Weighted clusters for the SU(4) Heisenberg model on the doubly decorated square lattice, J = (1, 1)

SU(4) spins, each with four colours, sit on the infinite square lattice with two extra sites in a row on every bond. Its 2D cell has five sites (A, B1 to B4), and B2(−1,0) is B2 shifted by (−1,0) cells. Each cell's six bonds form two symmetry classes:
class 1, J₁ = 1: A–B1, A–B2, A–B3, A–B4 (making four-arm stars)
class 2, J₂ = 1: B1–B2(−1,0), B3–B4(0,−1) (making dimers)
H = Σ J Pᵢⱼ counts each bond once. Pᵢⱼ swaps two sites' colours. Bound the ground-state energy per site, e.

Bounds are rounded outwards (lower ones down, upper ones up). Gaps and percentages come from the printed numbers.

Let p₁, p₂ be the means of ⟨P⟩ over each class. Then e = 0.8 p₁ + 0.4 p₂. The contents of Young diagrams with at most four rows show p₂ ≥ −1 on a bond and 4p₁ ≥ −3 on a four-arm star (A, B1, B2, B3, B4). Multiplying by 0.4 and 0.2 and summing gives e ≥ −1.0000.

Any state bounds e from above. These repeat a unit along the given cell vectors, perhaps with commuting or disjoint gates on top, so that interval arithmetic can evaluate them on the infinite lattice.
optimized unit | repeated by | e ≤
five unentangled spins | (1,0) (0,1) | 10⁻⁶
two 8-site and one 4-site cluster | (2,−2) (1,1) | −0.6433
one 8-site and one 7-site cluster joined by five 2-site gates | (1,0) (0,3) | −0.7135

For Anderson's cluster bound, spread one cell's total couplings, 4 for p₁ and 2 for p₂, over the matching terms in a cluster, to make an operator W. Averaged over its symmetry copies, ⟨W⟩ = 5e in the ground state, so e ≥ λ/5 for its lowest eigenvalue λ. The weights can be tuned, and other terms added with weights that cancel over equivalent places, since neither changes that average. These are five of 29 clusters tried with tuned weights, each the best trade-off of bound and simplicity in its size range, except IV, picked as a weaker contrast:
I, A with three of its four neighbours and one further site: A, B1, B3, B4, B2(−1,0)
II, A with its four neighbours and two further sites: A, B1, B2, B3, B4, B3(0,1), B4(0,−1)
III, A with its four neighbours and three further sites: A, B1, B2, B3, B4, B1(1,0), B3(0,1), B4(0,−1)
IV, a class-2 bond with its two neighbours and four further sites: B1, B2(−1,0), A, A(−1,0), B2, B1(−1,0), B1(1,0), B2(−2,0)
V, A with its four neighbours and four further sites: A, B1, B2, B3, B4, B1(1,0), B2(−1,0), B3(0,1), B4(0,−1)

The table has certified lower bounds on e, with the number of free weights in brackets. The gap is from a row's best bound to the best trial state's energy, relative to 1.0135, that state's depth below the infinite-temperature energy 0.3.
cluster | sites | bonds by class | equal weights | tuned weights | added pair terms | added three-site terms | gap | seconds
I | 5 | 3+1 | −1.0498 | −1.0282 (1) | none free | none free | 31% | 0.1
II | 7 | 4+2 | −0.9075 | −0.8607 (1) | −0.8580 (2) | −0.8562 (4) | 14% | 0.3
III | 8 | 4+3 | −0.8701 | −0.8348 (3) | −0.8305 (9) | −0.8299 (26) | 11% | 0.7
IV | 8 | 4+3 | −1.0817 | −1.0383 (2) | −1.0383 (4) | −1.0383 (8) | 32% | 0.3
V | 9 | 4+4 | −0.8194 | none free | none free | not run | 10% | 0.1
The 7 sites of II beat the 8 of IV by 0.1821.

Number the sites of V from 1 to 9. Equal weights put 1 for p₁ on 1–2, 1–3, 1–4, 1–5; 0.5 for p₂ on 2–7, 3–6, 4–9, 5–8. For the Young diagrams [4,2,2,1], [4,3,1,1], [3,3,2,1], [3,2,2,2], [5,2,1,1], W's lowest levels are −4.0966, −4.0761, −4.0496, −3.9798, −3.5649, and no other sector goes below the least of them. Interval Cholesky factorization proves W ≥ −4.0967, so e ≥ −0.8194.

So −0.8194 ≤ e ≤ −0.7135, which is 0.7135 to 0.8194 below the unentangled state's 0.
uncertified mean | optimum of cluster V | best trial state | difference × coefficient in e
p₁ | −0.6118 | −0.5300 | 0.0654
p₂ | −0.8248 | −0.7239 | 0.0404
The last column adds up to 0.1058, which differs from cluster V's gap of 0.1059 owing to rounding.

Retuning cluster III, without added terms, at other values of J₂ gives these bounds, beside its uncertified means:
J₂ | e ≥ | p₁ | p₂
0.25 | −0.6291 | −0.73 | −0.42
0.5 | −0.6820 | −0.69 | −0.63
0.75 | −0.7526 | −0.65 | −0.77
1.25 | −0.9227 | −0.59 | −0.90
1.5 | −1.0137 | −0.58 | −0.92
2 | −1.2010 | −0.55 | −0.95
Used as a trial state at another J₂, the original ground state has energy e + (0.4 p₂)(J₂ − 1), which can't be below that row's bound. Since e ≤ −0.7135, J₂ = 0.25 gives p₂ ≤ (−0.6291 + 0.7135)/(−0.3) ≤ −0.281.